Testing a local energy with a kink for a linear-plus-quartic potential on the line

A particle on the line has H = −d²/dx² + V with V = x⁴/2 + 4|x| (ħ²/2m = 1). E₀ is its lowest energy. It is claimed that ξ = exp(2|x| − 31x²/20) has Hξ/ξ ≥ C = −9/10 for x ≠ 0, and hence that E₀ ≥ C. Check the argument and its conclusion.

Bounds are rounded outwards (lower ones down, upper ones up). Gaps and percentages come from the rounded numbers as printed.

The ground state has no node, so work among even states. By symmetry all formulas are written for x > 0.

With W = −ξ′/ξ = 31x/10 − 2 and U = V + W′ − W²,
  W′ = 31/10 and W² = 961x²/100 − 62x/5 + 4
  U = x⁴/2 − 961x²/100 + 82x/5 − 9/10
  U + 9/10 = x⁴/2 − 961x²/100 + 82x/5 = (1/2)x²(x − 5/2)² + (5/2)x(x − 51/20)² + 3x²/200 + 23x/160 ≥ 0
so the premise is right. But W jumps from 2 to −2 at the origin, which adds −4δ(x) to U. The argument proves only H + 4δ(x) ≥ −9/10.

For real W(x), integrating ‖ψ′ + Wψ‖² by parts gives H = A†A + U, with A = d/dx + W and U = V + W′ − W² (W(0) = 0 leaves no boundary term). As A†A ≥ 0, E₀ ≥ inf U, and a number lies under U if the difference can be written with no negative term. With W = ax, U = x⁴/2 − a²x² + 4x + a, and inf U is largest near a = 1.94. For W = 5x/3,
  W′ = 5/3 and W² = 25x²/9
  U = x⁴/2 − 25x²/9 + 4x + 5/3
  U − 5/3 = x⁴/2 − 25x²/9 + 4x = x(x − 3/2)²(x/2 + 3/2) + 43x²/72 + 5x/8 ≥ 0
so E₀ ≥ 5/3 > 1.666. That exceeds C, so the conclusion happens to be true.

Upper bound. The mean energy of any trial state is at least E₀. The state ψ = e^(−a²x²/2) has ⟨xⁿ⁺²⟩/⟨xⁿ⟩ = (n + 1)/(2a²) and ⟨x⟩ = 1/(√π·a), and kinetic energy a²/2. So ⟨H⟩ = a²/2 + 3/(8a⁴) + 4/(√π·a), which has a minimum near a = 1.41, and a = 7/5 gives E₀ ≤ 49/50 + 1875/19208 + 20/(7√π) < 2.690.

So 1.666 ≤ E₀ ≤ 2.690, a gap of 38% of the zero-point energy. Numerically (uncertified) E₀ ≈ 2.6853. On the same scale the lower bound misses it by 38%, and the upper by 0.18%. C = −0.9 lies below the numerical E₀ by 134% of that scale.